The Neumann gap of a polyomino of 26 squares

· A B C · · ·
· D E F G H I
· J K L M N ·
O P Q R S · ·
T U V W X · ·
· · Y · Z · ·

With ∂ψ/∂n = 0 on the boundary of these 26 unit squares, the continuum −∇² has λ₁ = 0. Bound λ₂. Where does the comparison with a graph lose?

Bounds are rounded outwards (lower ones down, upper ones up). Widths come from the printed bounds.

Let m be the mean of ψ on a square. Over adjacent pairs, Σ(m − m′)² ≤ ∫|∇ψ|², and the variance within the squares is at most ∫|∇ψ|²/π². Adding the variances between and within them gives 1/λ₂ ≤ 1/a + 1/π², where a is the gap of the squares' graph Laplacian.

Dropping AD, CF, DJ, FL, GM, HN, PQ, QR, RS, TU, UV, VW and WX leaves a tree. Join every pair of squares by its path. By Cauchy–Schwarz, 26/a is at most the largest total length of the paths through one link.

link | smaller side | sizes | each side's summed distances to it | total length
EK | ABCDEFGHI | 9, 17 | 16, 42 | 9×17 + 17×16 + 9×42 = 803
KL | LMNRSWXZ | 8, 18 | 15, 44 | 8×18 + 18×15 + 8×44 = 766
LM | MNSXZ | 5, 21 | 7, 65 | 5×21 + 21×7 + 5×65 = 577
JK | JOPTU | 5, 21 | 8, 54 | 5×21 + 21×8 + 5×54 = 543
EF | FGHI | 4, 22 | 6, 65 | 4×22 + 22×6 + 4×65 = 480
JP | OPTU | 4, 22 | 4, 75 | 4×22 + 22×4 + 4×75 = 476
FG | GHI | 3, 23 | 3, 87 | 3×23 + 23×3 + 3×87 = 399
MS | SXZ | 3, 23 | 3, 87 | 3×23 + 23×3 + 3×87 = 399
BE | ABC | 3, 23 | 2, 70 | 3×23 + 23×2 + 3×70 = 325
KQ | QVY | 3, 23 | 3, 61 | 3×23 + 23×3 + 3×61 = 321
GH | HI | 2, 24 | 1, 110 | 2×24 + 24×1 + 2×110 = 292
SX | XZ | 2, 24 | 1, 110 | 2×24 + 24×1 + 2×110 = 292
OP | OT | 2, 24 | 1, 98 | 2×24 + 24×1 + 2×98 = 268
QV | VY | 2, 24 | 1, 84 | 2×24 + 24×1 + 2×84 = 240
LR | RW | 2, 24 | 1, 74 | 2×24 + 24×1 + 2×74 = 220
HI | I | 1, 25 | 0, 134 | 25 + 134 = 159
XZ | Z | 1, 25 | 0, 134 | 25 + 134 = 159
OT | T | 1, 25 | 0, 122 | 25 + 122 = 147
VY | Y | 1, 25 | 0, 108 | 25 + 108 = 133
PU | U | 1, 25 | 0, 100 | 25 + 100 = 125
RW | W | 1, 25 | 0, 98 | 25 + 98 = 123
AB | A | 1, 25 | 0, 94 | 25 + 94 = 119
BC | C | 1, 25 | 0, 94 | 25 + 94 = 119
MN | N | 1, 25 | 0, 92 | 25 + 92 = 117
DE | D | 1, 25 | 0, 74 | 25 + 74 = 99

So a ≥ 26/803 and λ₂ ≥ 0.0322. The full Laplacian has the diagonal (2, 3, 2, 3, 4, 4, 3, 3, 1, 3, 4, 4, 4, 2, 2, 4, 4, 4, 3, 2, 3, 4, 3, 3, 1, 1). With 0.236 taken off it, the pivots are 1.76, 2.20, 1.31, 2.00, 2.24, 2.00, 2.26, 2.32, 0.333, 1.87, 1.77, 1.35, 0.922, −4.17, 1.76, 2.81, 3.23, 3.58, 2.61, 1.06, 0.898, 1.79, 1.89, 1.88, 0.025, 0.095. Only N's is negative, so a > 0.236 and λ₂ ≥ 0.230. From above, try a bilinear ψ with these corner values:

  ·   2   3   5   6   ·   ·   ·
  ·   1   2   4   7  13  18  20
  ·  −2  −1   2   7  12  16  20
−13  −9  −5  −1   3   8  13   ·
−13 −12  −9  −5  −1   0   ·   ·
−14 −13 −11  −8  −3  −3   ·   ·
  ·   · −11 −11  −4  −4   ·   ·

Summed from A to Z, ∫|∇ψ|² = (12 + 30 + 28 + 60 + 76 + 106 + 184 + 136 + 64 + 228 + 148 + 196 + 246 + 196 + 60 + 148 + 192 + 192 + 286 + 12 + 52 + 112 + 160 + 40 + 36 + 6)/6 = 501, ∫ψ² = (150 + 456 + 1102 + 30 + 148 + 952 + 3514 + 7900 + 12352 + 762 + 130 + 370 + 2148 + 5500 + 4998 + 2830 + 996 + 132 + 364 + 6090 + 4582 + 2506 + 730 + 130 + 3798 + 444)/36 = 10519/6 and ∫ψ = 3/2. Without its mean, ψ gives λ₂ ≤ 0.286. On triangles of diameter h, Crouzeix–Raviart elements with Liu's correction, and conforming linear ones, give these lower and upper bounds:

h | edges | lower | upper | width/upper | time
1 | 170 | 0.248 | 0.284 | 13% | 9 ms
1/2 | 652 | 0.258 | 0.272 | 5.1% | 20 ms
1/4 | 2552 | 0.2619 | 0.2669 | 1.9% | 40 ms
1/8 | 10096 | 0.2633 | 0.2653 | 0.75% | 0.4 s (also bounding λ₃ to λ₆)

Test each step on an accurate normalized trial state, of energy 0.2643 (uncertified). Its Σ(m − m′)² is 0.234, which is 89% of that energy. Its means carry 97.9% of the norm, and their Rayleigh quotient on the graph is 0.239, against a ≈ 0.237. The largest jumps in m are 0.13 at MN, 0.13 at MS, 0.12 at GH and 0.12 at FG.